Contact wells on a network of wires

(a) A network has the vertices A, B, C, wires of lengths AB = 1, AC = 1 and BC = 1, and two infinite leads at C. A continuous ψ on it has the energy ∫ψ′² − Σgᵢψ(i)², with g = (2, −2, 1) at the vertices. Enclose the lowest energy E₀.
(b) As in (a), with g = (2, −2, 2).
(c) As in (a), with g = (2, −2, 3).

Bounds are rounded outwards (lower ones down, upper ones up). Gaps and percentages come from the rounded numbers as printed.

(a) At fixed values v on the wells, the least ∫(ψ′² + κ²ψ²) is κv·Mv. A stretch of length L adds coth κL to M's diagonal at both ends and −1/sinh κL between them, and a half-line adds 1. So E₀ ≥ −κ² exactly when κM − diag g ≥ 0, and as no off-diagonal entry is positive it is enough that κ(Mv)ᵢ ≥ gᵢvᵢ for one positive v. Rational e^κ makes M rational.

κ = ln 5 gives (coth, 1/sinh) = (13/12, 5/12) for L = 1. With v = (1, 1, 1),
  (4/3) ln 5 ≥ 2, as (Mv)₁ = 13/6 − 5/12 − 5/12 = 4/3
  (4/3) ln 5 ≥ −2, as (Mv)₂ = −5/12 + 13/6 − 5/12 = 4/3
  (10/3) ln 5 ≥ 1, as (Mv)₃ = −5/12 − 5/12 + 25/6 = 10/3
so E₀ ≥ −ln²5 > −2.591.

κ = ln(5/2) gives (coth, 1/sinh) = (29/21, 20/21) for L = 1. With v = (15, 4, 5),
  (230/7) ln(5/2) ≥ 30, as (Mv)₁ = 290/7 − 80/21 − 100/21 = 230/7
  −8 ln(5/2) ≥ −8, as (Mv)₂ = −100/7 + 232/21 − 100/21 = −8
  (40/7) ln(5/2) ≥ 5, as (Mv)₃ = −100/7 − 80/21 + 500/21 = 40/7
so E₀ ≥ −ln²(5/2) > −0.840.

κ = ln(7/3) gives (coth, 1/sinh) = (29/20, 21/20) for L = 1. Then v = (3, 1, 1) has Mv = (33/5, −13/10, 7/10), and κv·Mv = (99/5 − 13/10 + 7/10) ln(7/3) < 18 − 2 + 1 = Σgv². So E₀ ≤ −ln²(7/3) < −0.717.

So −0.840 ≤ E₀ ≤ −0.717, a gap of 15% of |E₀|. Numerically (uncertified) E₀ ≈ −0.8162. On the same scale the lower bounds −2.591 and −0.840 miss it by 217% and 2.9%, and the upper by 12%.

(b) κ = ln 5 gives (coth, 1/sinh) = (13/12, 5/12) for L = 1. With v = (1, 1, 1),
  (4/3) ln 5 ≥ 2, as (Mv)₁ = 13/6 − 5/12 − 5/12 = 4/3
  (4/3) ln 5 ≥ −2, as (Mv)₂ = −5/12 + 13/6 − 5/12 = 4/3
  (10/3) ln 5 ≥ 2, as (Mv)₃ = −5/12 − 5/12 + 25/6 = 10/3
so E₀ ≥ −ln²5 > −2.591.

κ = ln(8/3) gives (coth, 1/sinh) = (73/55, 48/55) for L = 1. With v = (30, 8, 13),
  (3372/55) ln(8/3) ≥ 60, as (Mv)₁ = 876/11 − 384/55 − 624/55 = 3372/55
  −(896/55) ln(8/3) ≥ −16, as (Mv)₂ = −288/11 + 1168/55 − 624/55 = −896/55
  (1504/55) ln(8/3) ≥ 26, as (Mv)₃ = −288/11 − 384/55 + 3328/55 = 1504/55
so E₀ ≥ −ln²(8/3) > −0.963.

κ = ln(5/2) gives (coth, 1/sinh) = (29/21, 20/21) for L = 1. Then v = (3, 1, 1) has Mv = (134/21, −22/21, 20/21), and κv·Mv = (134/7 − 22/21 + 20/21) ln(5/2) < 18 − 2 + 2 = Σgv². So E₀ ≤ −ln²(5/2) < −0.839.

So −0.963 ≤ E₀ ≤ −0.839, a gap of 13% of |E₀|. Numerically (uncertified) E₀ ≈ −0.9478. On the same scale the lower bounds −2.591 and −0.963 miss it by 173% and 1.6%, and the upper by 11%.

(c) κ = ln 5 gives (coth, 1/sinh) = (13/12, 5/12) for L = 1. With v = (1, 1, 1),
  (4/3) ln 5 ≥ 2, as (Mv)₁ = 13/6 − 5/12 − 5/12 = 4/3
  (4/3) ln 5 ≥ −2, as (Mv)₂ = −5/12 + 13/6 − 5/12 = 4/3
  (10/3) ln 5 ≥ 3, as (Mv)₃ = −5/12 − 5/12 + 25/6 = 10/3
so E₀ ≥ −ln²5 > −2.591.

κ = ln 3 gives (coth, 1/sinh) = (5/4, 3/4) for L = 1. With v = (7, 2, 4),
  13 ln 3 ≥ 14, as (Mv)₁ = 35/2 − 3/2 − 3 = 13
  −(13/4) ln 3 ≥ −4, as (Mv)₂ = −21/4 + 5 − 3 = −13/4
  (45/4) ln 3 ≥ 12, as (Mv)₃ = −21/4 − 3/2 + 18 = 45/4
so E₀ ≥ −ln²3 > −1.207.

κ = ln(11/4) gives (coth, 1/sinh) = (137/105, 88/105) for L = 1. Then v = (3, 1, 2) has Mv = (186/35, −166/105, 88/15), and κv·Mv = (558/35 − 166/105 + 176/15) ln(11/4) < 18 − 2 + 12 = Σgv². So E₀ ≤ −ln²(11/4) < −1.023.

So −1.207 ≤ E₀ ≤ −1.023, a gap of 16% of |E₀|. Numerically (uncertified) E₀ ≈ −1.1439. On the same scale the lower bounds −2.591 and −1.207 miss it by 127% and 5.5%, and the upper by 11%.